Choosing N-representability conditions beyond P, Q and G: 6 electrons in 8 orbitals of lithium acetylide with its Li–C2–C3 angle at 125°

Lithium acetylide (C₂HLi, SMILES [Li]C#C, with its heavy atoms numbered from the left), with its Li–C2–C3 angle set to 125°. It lies in the xy plane. Bond lengths in Å: Li–C2 1.84; C2–C3 1.21. We keep 6 electrons in 8 localized RHF/6-31G orbitals, and freeze the other 10. Filled in the mean field: 1 = σ(C2–C3), 2 = σ(Li–C2), 3 = πz(C2–C3). Empty: 4 = sp(Li), 5 = p(Li), 6 = σ*(Li–C2), 7 = πz*(C2–C3), 8 = σ*(C2–C3).

H = Σ h_pq E_pq + ½ Σ (pq|rs)(E_pq E_rs − δ_qr E_ps), where E_pq = a_p†a_q + b_p†b_q, and a and b annihilate up and down electrons. Our bounds are for this finite model, defined by these rounded integrals, with h_pq = h_qp, (pq|rs) = (qp|rs) = (rs|pq) and all others zero. Repulsion integrals under 12 were replaced by their mean field. All energies are in millihartree.
h11 = −3497, h22 = −2553, h33 = −2477, h44 = −908, h55 = −1083, h66 = −1376, h77 = −2287, h88 = −1897, h12 = −25, h15 = 73, h16 = 51, h18 = −148, h24 = 41, h25 = −108, h26 = 385, h28 = −63, h37 = −209, h45 = −26, h46 = −120, h48 = 7, h56 = −37, h58 = −32, h68 = 55
(11|11) = 763, (11|22) = 414, (11|33) = 522, (11|44) = 146, (11|55) = 196, (11|66) = 267, (11|77) = 536, (11|88) = 708, (22|22) = 591, (22|33) = 374, (22|44) = 174, (22|55) = 211, (22|66) = 331, (22|77) = 437, (22|88) = 457, (33|33) = 453, (33|44) = 143, (33|55) = 184, (33|66) = 252, (33|77) = 471, (33|88) = 512, (44|44) = 268, (44|55) = 204, (44|66) = 171, (44|77) = 145, (44|88) = 148, (55|55) = 213, (55|66) = 192, (55|77) = 188, (55|88) = 197, (66|66) = 243, (66|77) = 273, (66|88) = 282, (77|77) = 519, (77|88) = 552, (88|88) = 711
(12|12) = 17, (13|13) = 74, (17|17) = 30, (18|18) = 132, (23|23) = 28, (26|26) = 60, (27|27) = 51, (28|28) = 34, (37|37) = 133, (38|38) = 29, (45|45) = 31, (56|56) = 24, (78|78) = 47
(11|12) = −49, (11|15) = −38, (11|16) = −18, (11|24) = −12, (11|25) = 26, (11|26) = −73, (11|28) = 50, (11|45) = 13, (11|46) = 13, (11|56) = 21, (22|12) = 21, (22|16) = −17, (22|18) = 74, (22|24) = −17, (22|25) = 16, (22|26) = −123, (22|28) = −53, (22|37) = 122, (22|46) = 21, (22|56) = −14, (22|68) = 22, (33|12) = −16, (33|15) = −18, (33|25) = 19, (33|26) = −58, (33|28) = 28, (33|46) = 12, (33|56) = 16, (44|37) = 14, (55|37) = 13, (55|46) = 12, (66|18) = 31, (66|26) = −39, (66|28) = −19, (66|37) = 49, (66|46) = 14, (77|15) = −19, (77|16) = −15, (77|18) = 12, (77|24) = −12, (77|25) = 22, (77|26) = −85, (77|28) = 19, (77|37) = 18, (77|46) = 13, (88|12) = −37, (88|15) = −33, (88|16) = −19, (88|24) = −13, (88|25) = 26, (88|26) = −92, (88|28) = 33, (88|37) = 12, (88|46) = 14, (88|56) = 14, (88|68) = 13
(12|18) = 28, (12|37) = 30, (13|23) = 14, (13|27) = 35, (13|78) = 54, (17|23) = 18, (17|27) = 15, (17|38) = 28, (18|26) = −31, (18|28) = −28, (18|37) = 100, (23|27) = 35, (23|38) = 13, (26|28) = 18, (26|37) = −40, (26|68) = −12, (27|67) = −17, (27|78) = 25, (28|37) = −28, (37|56) = −12, (45|56) = 16

How cheaply can we bound the energy E of the lowest singlet to within 0.3? The variational 2-RDM (two-electron reduced density matrix) lower bound, or bootstrap, is a semidefinite program. Its unknowns are the one- and two-body moments (expectation values), and it minimizes ⟨H⟩ under conditions that the true state meets. The moments that it finds, the minimizer, need not be those of any state. They can be taken real, and averaged over spin rotations and the changes of orbitals' signs that leave H unchanged. We start with the sum rules ⟨N⟩ = 6, ⟨E_pq N⟩ = 6⟨E_pq⟩ and ⟨S²⟩ = 0, and with ⟨O†O⟩ ≥ 0 for every O that removes two electrons (the P condition), adds two (Q) or moves one (G). At each step we try further conditions, going on to larger ones, up to a limit, if none gains much. We shortlist them by their results, and from that list keep the cheapest that meets the target, or else the cheapest that gains at least two thirds as much as the best.

For orbital 1, say, α1 = a1†a1, β1 = b1†b1, α1′ = 1 − α1, n1 = E11, m1 = 2 − n1, S1 is its spin, and s1 and d1 project on single and double occupation. A configuration lists the number of electrons in each orbital. The upper bound comes from a trial state, here the lowest singlet eigenvector, at −10296.239. Its main configurations, with their weights rounded down, are 22200000 96.2%, 22000020 1.9%, 12100011 0.47%, 21100110 0.34%, 20200200 0.32%, 20200020 0.14%. Numbers are computed in floating point unless they are called proved. Proved bounds are rounded outwards. Unproved energies and gains can be off by 1 in their last digit, as we round them so that they add up. Working uses the printed numbers, an expectation value given without working uses the unrounded moments, and a 0 may be a small number rounded.

Step 1. P, Q and G give −10301.238, which leaves a gap of 4.999. We show a few of the moments, rounded, in units of 10⁻⁵. We mostly pick ones that differ a lot from the trial state's, or that a test below depends on.
moment | meaning | trial state | minimizer
d8 | σ*(C2–C3) doubly occupied | 191 | 318
m1n8 | holes in σ(C2–C3) times electrons in σ*(C2–C3) | 1148 | 1549
m2m3 | holes in σ(Li–C2) times holes in πz(C2–C3) | 511 | 2234
n6n7 | electrons in σ*(Li–C2) times electrons in πz*(C2–C3) | 437 | 1790
S3·S8 | spin correlation of πz(C2–C3) and σ*(C2–C3) | 124 | 195
S7·S8 | spin correlation of πz*(C2–C3) and σ*(C2–C3) | −228 | −313
E71E83 | electrons from σ(C2–C3) to πz*(C2–C3) and from πz(C2–C3) to σ*(C2–C3) | 615 | −1376
Against the trial state, the minimizer changes the terms of H that move no electrons by +7.21. Among the others, it saves most on moving two electrons from σ(C2–C3) and πz(C2–C3) to πz*(C2–C3) and σ*(C2–C3) (−2.34), then a pair from σ(Li–C2) to σ*(Li–C2) (−1.97), then a pair from σ(Li–C2) to πz*(C2–C3) (−1.88).
With K = n4 + n5 + n6 + n7 + n8 electrons excited, ⟨K(K − 1)⟩/⟨K⟩ would be 1 for double excitations alone. It is 1.03 in the trial state and 1.71 in the minimizer, whose excitations come in larger bunches.

Erdahl's T1 condition is ⟨O†O + OO†⟩ ≥ 0 for any sum O of products of three annihilators. The three-body terms cancel. T2 is like T1, but for products of a creator followed by two annihilators. The negative eigenvalues of the whole T1 matrix, over spin orbitals, add up to −11124 in those units, with most weight on products of the orbitals 178 (7%), 138 (6%), 267 (6%) and 377 (6%). Those of T2 add up to −59678, led by 7†26 (5%), 3†26 (4%), 2†37 (3%) and 2†27 (3%).

To find the numbered tests, we scan thousands of simple inequalities at the minimizer, and pick a few that it breaks, favouring short ones with a large estimated gain.

(1) The spin of σ*(C2–C3) can't pair fully with σ(C2–C3) and πz*(C2–C3) at once. They have spin j ≤ 1, and its product with a spin ½ is at least −(j + 1)/2. So S8·(S1 + S7) ≥ −s8.
⟨s8 + S1·S8 + S7·S8⟩ = 446 + (−272) + (−313) = −139, which is impossible. The trial state gives 74. Mixing in 139/213 ≈ 65% of the trial state would repair it, so alone it can close at most that much of the gap.

(2) W = S7·S8 − 3 S3·S8 vanishes unless σ*(C2–C3) has an unpaired electron. If only orbital 7 has one too, W ≥ −¾, and if only 3 has, W ≥ −¾. If both have, W is −½ in the quartet and ½ ± ½√13 in the doublets. So, rounding down, W ≥ −(11/8) s8.
⟨(11/8) s8 + S7·S8 − 3 S3·S8⟩ = (11/8)(446) + (−313) − 3(195) ≈ −285, which is impossible. The trial state gives 214. So alone it can close at most 285/499 ≈ 57% of the gap.

(3) X = α7 + α8 − α1′ takes integer values, so X(X − 1) ≥ 0.
⟨½X(X − 1)⟩ = ⟨α1′ − α1′α7 − α1′α8 + α7α8⟩ = 506 − 181 − 478 + 118 = −35, which is impossible. The trial state gives 16.1. So alone it can close at most 35/51.1 ≈ 68% of the gap.

Braces limit O to some orbitals. Three sets in braces give the orbitals for each of O's three factors. Doublet or quartet limits O to that spin. We can ask that a few orbitals have a positive reduced density matrix, with only the electron numbers and spins that the other orbitals can complete. Its higher moments are new unknowns, shared with any other condition on those orbitals. Three-positivity is ⟨O†O⟩ ≥ 0 for every O with terms of degree one and three, with the three-body moments as new unknowns.
A condition's cost is its number of Lagrange multipliers: one for an equation or inequality, and r(r + 1)/2 for each spin block with r rows, which makes 6304 for P, Q and G. Its least eigenvalue is that of its matrix at the current minimizer, in the moments' units, with a row for each distinct product of operators. Its gain is the rise in the bound when we add it and solve again. A density matrix has a row for each allowed state. Higher moments are chosen to make the least eigenvalue as large as possible, even where kept conditions share them.
To search for good orbitals for a type of condition, we estimate the gains of many choices, solve with up to three of the most promising, and list the best. Other candidates may just take the orbitals of a numbered test. In all we solve with 16 conditions, and list 11.
condition | cost | least eigenvalue | gain
(1) alone | 1 | – | 0.132
(3) alone | 1 | – | 0.045
(2) alone | 1 | – | 0.053
density matrix of {1,7,8} | 105 | −7.4 | 0.335
density matrix of {3,7,8} | 105 | −10 | 0.080
(1) for every choice of orbitals | 168 | – | 0.219
quartet T2 on {1,2,7,8} | 300 | −108 | 0.556
quartet T1 on {1,2,3,5,6,7,8} | 630 | −95 | 0.571
quartet T2 on {2,3,6,7}†{2,3,6,7}{3,4,6,7} | 820 | −368 | 0.535
T1 on {1,2,3,7,8} | 875 | −276 | 2.201
three-positivity on {2,3,7} | 1094 | −244 | 0.315
We keep T1 on {1,2,3,7,8}, and the gap falls to 2.798.

Step 2. The unit is now 10⁻⁴.
moment | meaning | trial state | minimizer
m2m3 | holes in σ(Li–C2) times holes in πz(C2–C3) | 51 | 196
m3n6 | holes in πz(C2–C3) times electrons in σ*(Li–C2) | 44 | 161
m3n7 | holes in πz(C2–C3) times electrons in πz*(C2–C3) | 903 | 993
E62² | a pair from σ(Li–C2) to σ*(Li–C2) | −1165 | −1408
E63² | a pair from πz(C2–C3) to σ*(Li–C2) | 24 | 566
⟨K(K − 1)⟩/⟨K⟩ is 1.52, against 1.03 in the trial state.

The negative eigenvalues of T1 add up to −637, led by 267 (11%), 236 (6%), 337 (6%) and 237 (6%). Those of T2 add up to −3643, led by 3†26 (5%), 3†27 (4%), 7†26 (4%) and 2†27 (3%).

(4) This tests the amplitude for moving a pair from πz(C2–C3) to σ*(Li–C2) with the T1 operators u = a3b3a7, v = a2b2a7 and w = a6b6a7, writing (u,v) for ⟨u†v + vu†⟩.
(u,u) = ⟨α3β3α7 + α3′β3′α7′⟩ = ⟨α7 + α3′β3′ − α3′α7 − β3′α7⟩ = 278 + 231 − 263 − 234 = 12
(v,v) = ⟨α2β2α7 + α2′β2′α7′⟩ = ⟨α7 + α2′β2′ − α2′α7 − β2′α7⟩ = 278 + 80 − 51 − 58 = 249
(w,w) = ⟨α6β6α7 + α6′β6′α7′⟩ = ⟨1 − α6 − β6 − α7 + α6β6 + α6α7 + β6α7⟩ = 10000 − 90 − 90 − 278 + 63 + 33 + 37 = 9675
(u,v) = ⟨a3†b3†b2a2⟩ = 42
(u,w) = ⟨a6†b6†b3a3⟩ = 283
(v,w) = ⟨a6†b6†b2a2⟩ = −704
For O = 20u − 6v − w, (O,O) = 400(12) + 36(249) + 9675 − 240(42) − 40(283) + 12(−704) = −6409, which is impossible. The trial state gives 5780. So alone it can close at most 6409/12189 ≈ 53% of the gap.

We solve with 10 conditions, and list 6.
condition | cost | least eigenvalue | gain
(4) alone | 1 | – | 0.062
(4) with any coefficients | 6 | −14 | 0.080
T2 on {1,2} | 39 | 15 | 0.000
quartet T2 on {2,3,6,7} | 300 | −29 | 0.276
quartet T1 on {1,2,3,5,6,7,8} | 630 | −4.9 | 0.102
T1 on {1,2,3,6,7} | 875 | −31 | 0.513
We keep T1 on {1,2,3,6,7}, and the gap falls to 2.285.

Step 3.
moment | meaning | trial state | minimizer
m2 | holes in σ(Li–C2) | 164 | 209
n4 | electrons in sp(Li) | 3 | 38
m2m3 | holes in σ(Li–C2) times holes in πz(C2–C3) | 51 | 124
E73² | a pair from πz(C2–C3) to πz*(C2–C3) | −2801 | −2870
E71E83 | electrons from σ(C2–C3) to πz*(C2–C3) and from πz(C2–C3) to σ*(C2–C3) | 61 | −12
⟨K(K − 1)⟩/⟨K⟩ is 1.34, against 1.03 in the trial state.

The negative eigenvalues of T1 add up to −354, led by 267 (8%), 138 (7%), 128 (6%) and 134 (6%). Those of T2 add up to −2269, led by 3†26 (3%), 7†37 (2%), 2†27 (2%) and 7†26 (2%).

We solve with 18 conditions, and list 10.
condition | cost | least eigenvalue | gain
T1 on {1,2,6,8} | 220 | −10 | 0.141
quartet T2 on {2,3,6,7} | 300 | −1.0 | 0.001
quartet T2 on {1,2,6,8} | 300 | −8.2 | 0.087
quartet T1 on {1,2,3,4,6,7,8} | 630 | −3.2 | 0.100
quartet T2 on {1,2,4,8}†{1,6,7,8}{3,6,7,8} | 820 | −6.0 | 0.157
three-positivity on {1,7,8} | 1094 | −0.64 | 0.011
quartet T2 on {1,2,3,7,8} | 1275 | −5.7 | 0.256
T1 on {1,2,3,6}{1,3,6,7,8}{2,3,6,7,8} | 2556 | −14 | 0.615
T1 on {1,2,3,6,7,8} | 2695 | −15 | 0.696
T2 on {6,7,8}†{6,7,8}{1,2,3,7} | 2976 | −5.9 | 0.205
The last addition has cut the gain of quartet T2 on {2,3,6,7} from 0.276 to 0.001. We keep T1 on {1,2,3,6}{1,3,6,7,8}{2,3,6,7,8}, and the gap falls to 1.670.

Step 4.
moment | meaning | trial state | minimizer
m2 | holes in σ(Li–C2) | 164 | 209
n4 | electrons in sp(Li) | 3 | 36
m3n4 | holes in πz(C2–C3) times electrons in sp(Li) | 1 | 48
E73² | a pair from πz(C2–C3) to πz*(C2–C3) | −2801 | −2873
E71E83 | electrons from σ(C2–C3) to πz*(C2–C3) and from πz(C2–C3) to σ*(C2–C3) | 61 | 14
Against the trial state, the minimizer changes the terms of H that move no electrons by +4.08. Among the others, it saves most on moving a pair from πz(C2–C3) to πz*(C2–C3) (−0.96), then two electrons from σ(C2–C3) and πz(C2–C3) to πz*(C2–C3) and σ*(C2–C3) (−0.82), then a pair from σ(Li–C2) to σ*(Li–C2) (−0.62).
⟨K(K − 1)⟩/⟨K⟩ is 1.26, against 1.03 in the trial state.

The negative eigenvalues of T1 add up to −191, led by 267 (8%), 138 (8%), 135 (7%) and 134 (7%). Those of T2 add up to −1542, led by 7†37 (3%), 2†23 (3%), 2†27 (3%) and 3†26 (2%).

T2′ extends T2 by letting each of its two squares add its own single annihilators, on any of the same orbitals, to O. The stability condition is ⟨[O†, [H, O]]⟩ ≥ 0 for every combination O of the E_pq, which keeps N and S and so can't lower the energy.
We solve with 18 conditions, and list 11.
condition | cost | least eigenvalue | gain
T2 on {1,7,8} | 423 | −0.77 | 0.004
quartet T1 on {1,2,3,4,6,7,8} | 630 | −1.4 | 0.030
T1 on {2,3,4,6,7} | 875 | −5.2 | 0.016
stability condition | 2080 | – | 0.000
T2 on {1,2,7,8} | 2380 | −1.8 | 0.028
T1 on {1,2,3,6,7,8} | 2695 | −2.1 | 0.081
T2′ on {1,2,7,8} | 2928 | −1.8 | 0.028
quartet T2 on {1,2,3,7,8}†{1,3,4,6,7,8}{2,3,4,6,7,8} | 5565 | −5.4 | 0.252
T1 on {1,2,3,4,6,7,8} | 6958 | −8.2 | 0.294
quartet T2 on {1,2,3,6,7,8}†{2,3,4,6,7,8}{1,3,4,5,6,7,8} | 13203 | −9.0 | 0.441
all of T1 | 15792 | −11 | 0.496
We keep quartet T2 on {1,2,3,6,7,8}†{2,3,4,6,7,8}{1,3,4,5,6,7,8}, and the gap falls to 1.229.

Step 5.
moment | meaning | trial state | minimizer
m2 | holes in σ(Li–C2) | 164 | 192
m3 | holes in πz(C2–C3) | 499 | 530
n4 | electrons in sp(Li) | 3 | 20
E73² | a pair from πz(C2–C3) to πz*(C2–C3) | −2801 | −2852
E81E73 | electrons from σ(C2–C3) to σ*(C2–C3) and from πz(C2–C3) to πz*(C2–C3) | −1224 | −1260

The negative eigenvalues of T1 add up to −58, led by 135 (20%), 115 (9%), 138 (8%) and 134 (8%). Those of T2 add up to −482, led by 7†37 (6%), 7†15 (4%), 8†15 (3%) and 3†37 (3%).

We solve with 6 conditions, and list 4.
condition | cost | least eigenvalue | gain
density matrix of {1,2,5,7} | 902 | −0.04 | 0.011
quartet T2 on {1,2,3,4,5,7,8}†{1,3,5,7,8}{2,3,5,7,8} | 5565 | −2.5 | 0.027
all of T1 | 15792 | −3.8 | 0.229
T2′ on {1,2,3,4,6,7,8}†{1,2,3,6,7}{1,2,3,6,7,8} | 39235 | −25 | 0.989
We keep T2′ on {1,2,3,4,6,7,8}†{1,2,3,6,7}{1,2,3,6,7,8}, and the gap falls to 0.240.

These five additions cost 56744, and meet the target. Leaving out each addition in turn would lose 0.000, 0.000, 0.000, 0.003 and 0.989. So quartet T2 on {1,2,3,6,7,8}†{2,3,4,6,7,8}{1,3,4,5,6,7,8}, the costliest that the target can spare, could now be dropped, which would save 13203 and leave a gap of 0.243. For comparison, P, Q and G would leave 1.174 with all of T1 at a cost of 15792, or 0.092 with all of T2′ at a cost of 164856.

For the conditions that we kept, the Lagrange multipliers write H as a constant plus terms with nonnegative expectation values (a sum-of-squares certificate, too long to print). Rounding them and the trial state, checking in exact arithmetic and rounding the result outwards proves −10296.480 ≤ E ≤ −10296.239.
Evaluating the certificate in the trial state shows where the remaining gap is, rounded so as to add up: 0.017 in P, 0.010 in Q, 0.089 in G, 0.001 in T1 on {1,2,3,6}{1,3,6,7,8}{2,3,6,7,8}, 0.011 in quartet T2 on {1,2,3,6,7,8}†{2,3,4,6,7,8}{1,3,4,5,6,7,8} and 0.112 in T2′ on {1,2,3,4,6,7,8}†{1,2,3,6,7}{1,2,3,6,7,8}. The other conditions have under 0.001 each.